Moment hierarchy for the spin-1/2 Heisenberg model on the bilayer triakis triangular lattice, J = (0.4, 1, 0.5, 1)

Spins 1/2 sit on the infinite bilayer triakis triangular lattice. Its 2D cell has six sites (A1, A2, B1 to B4), and A1(1,0) is A1 shifted by (1,0) cells. Each cell's 21 bonds form four symmetry classes:
class 1, J₁ = 0.4: A1–A1(1,0), A1–A1(0,1), A1–A1(1,−1), A2–A2(1,0), A2–A2(0,1), A2–A2(1,−1) (in a layer, making separate nets)
class 2, J₂ = 1: A1–B1, A1–B1(0,−1), A1–B1(1,−1), A1–B3, A1–B3(−1,0), A1–B3(0,−1), A2–B2, A2–B2(0,−1), A2–B2(1,−1), A2–B4, A2–B4(−1,0), A2–B4(0,−1) (in a layer, making separate nets)
class 3, J₃ = 0.5: A1–A2 (rungs, making dimers)
class 4, J₄ = 1: B1–B2, B3–B4 (rungs, making dimers)
H = Σ J Sᵢ·Sⱼ counts each bond once, with ħ = 1. Bound the ground-state energy per site, e.

Bounds and proved ranges are rounded outwards (lower ends down, upper ends up), and a tiny safety margin can shift even round values. Gaps and percentages come from the printed numbers.

Let c₁, c₂, c₃, c₄ be the means of ⟨S·S⟩ over each class. Then e = 0.4 c₁ + 2c₂ + (1/12)c₃ + (1/3)c₄. Squares give a first bound. Their four-spin terms cancel by S×S = iS, and an unbonded pair is given its extreme S·S.
Let S be A1's spin, and L₁ the sum over A1(1,0), A1(−1,0), A1(0,1), A1(0,−1), A1(1,−1), A1(−1,1), L₂ the sum over B1, B1(0,−1), B1(1,−1), B3, B3(−1,0), B3(0,−1) and L₃ the spin of A2. For U = −4.5 S − 0.5 L₂ − 0.5 L₃ + iS×(L₂ + L₃) and V = 2.2 + S·(L₂ + L₃),
  0 ≤ U†·U + V² = 20.0275 + 15.9 S·L₂ + 15.9 S·L₃ + L₂² + 2L₂·L₃ + L₃².
On average S·L₂ = 6c₂, S·L₃ = c₃, L₂² ≤ 12, L₂·L₃ ≤ 1.5 and L₃² = 0.75, so 95.4 c₂ + 15.9 c₃ ≥ −35.7775.
Let S be B1's spin, and L₂ the sum over A1, A1(0,1), A1(−1,1) and L₄ the spin of B2. For U = −2.4 S − 0.5 L₂ − 0.3 L₄ + iS×(L₂ + 0.6 L₄) and V = 1.2 + S·(L₂ + 0.6 L₄),
  0 ≤ U†·U + V² = 5.76 + 7.6 S·L₂ + 5.04 S·L₄ + L₂² + 1.2 L₂·L₄ + 0.36 L₄².
On average S·L₂ = 3c₂, S·L₄ = c₄, L₂² = 2.25 + 6c₁, L₂·L₄ ≤ 0.75 and L₄² = 0.75, so 6c₁ + 22.8 c₂ + 5.04 c₄ ≥ −9.18.
Multiplying by 0.005158 and 0.06614 and adding gives e ≥ −0.79171 + R, with the remainder R = 0.00316 c₁ − 0.00007 c₂ + 0.00133 c₃ − 0.00002 c₄ (rounded away from zero). Since c₁ ≥ −3/4, c₂ ≤ 1/4, c₃ ≥ −3/4 and c₄ ≤ 1/4, R ≥ −0.00339. So e ≥ −0.7951.

Any state bounds e from above. These repeat a unit along the given cell vectors, perhaps with commuting or disjoint gates on top, so that interval arithmetic can evaluate them on the infinite lattice.
optimized unit | repeated by | e ≤
six unentangled spins | (1,0) (0,1) | −0.5041
six spins with 21 commuting gates exp(−iθSᶻSᶻ), one a bond, in local axes | (1,0) (0,1) | −0.6520
one 16-site and one 2-site cluster | (1,1) (1,−2) | −0.6182
one 16-site and one 2-site cluster joined by four 4-site gates | (1,1) (1,−2) | −0.6552

The matrix ⟨P†Q⟩ over any list of operators is positive semidefinite in every state. A ground state averaged over symmetries keeps its energy, so entries can be equated under translations and 24 point operations, and many vanish or coincide by spin symmetries and time reversal. Optimizing over the remaining entries, or moments, is a semidefinite program, whose dual certificate is verified in interval arithmetic. Lists are centred on A1 and B1, with 1 included, and reach is the sum of an operator's sites' distances from the centre, in bonds. For example, with A1, A1(1,0), B1 as sites 0 to 2, the matrix's real part, summed over components, includes
P \ Q | S₀ | S₁ | S₂ | iS₀×S₁ | iS₀×S₂
S₀ | 3/4 | c₁ | c₂ | −c₁ | −c₂
S₁ | c₁ | 3/4 | ⟨S₁·S₂⟩ | c₁ | 0
S₂ | c₂ | ⟨S₁·S₂⟩ | 3/4 | 0 | c₂
iS₀×S₁ | −c₁ | c₁ | 0 | 3/8 − (1/2)c₁ | (1/2)⟨S₁·S₂⟩
iS₀×S₂ | −c₂ | 0 | c₂ | (1/2)⟨S₁·S₂⟩ | 3/8 − (1/2)c₂

rung | operators added (how many at each centre) | moments | e ≥ | relative gap to −0.6552 | uncertified c₁, c₂, c₃, c₄ | seconds
1 | Sᵢ to reach 1 (14+5) | 13 | −1.5126 | 131% | 0.75, −0.75, −0.75, −0.75 | <0.1
2 | Sᵢ to reach 3 (134+89) | 113 | −1.5126 | 131% | 0.75, −0.75, −0.75, −0.75 | 0.2
3 | Sᵢ·Sⱼ on bonds to reach 2 (31+7) | 141 | −0.8941 | 36% | 0.22, −0.40, −0.50, −0.44 | 0.3
4 | Sᵢ×Sⱼ on bonds to reach 2 (31+7) | 189 | −0.7187 | 9.7% | 0.16, −0.32, −0.24, −0.39 | 0.4
5 | rank-2 SᵢSⱼ on bonds to reach 2 (31+7) | 189 | −0.7187 | 9.7% | 0.16, −0.32, −0.24, −0.39 | 0.5
6 | products of spins two steps apart to reach 2 (306+81) | 1090 | −0.7020 | 7.1% | 0.15, −0.30, −0.22, −0.40 | 3
7 | Sᵢ to reach 4 (248+185); Sᵢ·Sⱼ on bonds to reach 4 (157+73); Sᵢ×Sⱼ on bonds to reach 4 (157+73); rank-2 SᵢSⱼ on bonds to reach 4 (157+73) | 3569 | −0.6997 | 6.8% | 0.15, −0.30, −0.22, −0.40 | 38
Rank 2 is the symmetric traceless part of the tensor product, and pairs two steps apart get all three products. The levels of a three-arm star require 2c₂ + c₃ ≥ −1.25, but rungs 1, 2 and 3 have −2.25, −2.25 and −1.30. Rung 4 has −0.88.

Starting from rung 6's −0.7020, each group of operators is either dropped or extended by one shell, and the extensions' gains were used to choose rung 7:
operators | e ≥ if dropped | next reach (how many) | moments | e ≥ if extended
Sᵢ | −0.7102 | 4 (248+185) | 1176 | −0.7001
Sᵢ·Sⱼ on bonds | −0.7020 | 3 (97+40) | 1482 | −0.7020
Sᵢ×Sⱼ on bonds | −0.7095 | 3 (97+40) | 1844 | −0.7011
rank-2 SᵢSⱼ on bonds | −0.7020 | 3 (97+40) | 2218 | −0.7020
products of spins two steps apart | −0.7187 | not run | – | –
Dropping products of spins two steps apart costs most, 0.0167 or 36% of that rung's gap. Of the extensions that were run, that of Sᵢ gains most, 0.0019 or 4.1% of that rung's gap. Adding Sᵢ·Sⱼ on bonds gained 0.6185 at first, but none of that is lost by dropping them now.

Rung 7 raises the −0.7951 worked out above to −0.6997, with a separate certificate that isn't printed. So −0.6997 ≤ e ≤ −0.6552, which is 0.1511 to 0.1956 below the unentangled state's −0.5041. Minimizing and maximizing a mean under rung 6 and e ≤ −0.6552 bounds it too.
symmetry-averaged mean | rung 7, uncertified | best trial state | proved range
c₁ | 0.147 | 0.178 | −0.004 to 0.236
c₂ | −0.303 | −0.293 | −0.325 to −0.226
c₃ | −0.224 | −0.245 | not run
c₄ | −0.400 | −0.363 | −0.565 to −0.187
S·S on A1–B2 (2 steps) | 0.187 | not run | 0.068 to 0.240
S·S on A1–B1(1,0) (2 steps) | −0.132 | not run | −0.254 to 0.051
S·S on A1–B2(1,0) (3 steps) | 0.139 | not run | ≥ −0.083
S·S on A1–B2(0,1) (3 steps) | 0.131 | not run | not run
S·S on A1–B2(2,0) (4 steps) | 0.126 | not run | not run

At other values of J₃, rung 6 and a state with commuting gates, its repeating unit and angles chosen afresh for each row, give these bounds, beside the rung's uncertified means:
J₃ | e ≥ | e ≤ | relative gap | c₁ | c₂ | c₃ | c₄ | S·S on A1–B2
−0.1 | −0.6839 | −0.6328 | 8.1% | 0.15 | −0.31 | −0.14 | −0.39 | 0.17
0.1 | −0.6890 | −0.6386 | 7.9% | 0.15 | −0.31 | −0.17 | −0.39 | 0.18
0.3 | −0.6951 | −0.6450 | 7.8% | 0.15 | −0.31 | −0.20 | −0.40 | 0.18
0.7 | −0.7100 | −0.6598 | 7.6% | 0.15 | −0.30 | −0.25 | −0.41 | 0.19
0.9 | −0.7188 | −0.6682 | 7.6% | 0.15 | −0.30 | −0.28 | −0.41 | 0.20
1.3 | −0.7393 | −0.6872 | 7.6% | 0.14 | −0.29 | −0.33 | −0.43 | 0.20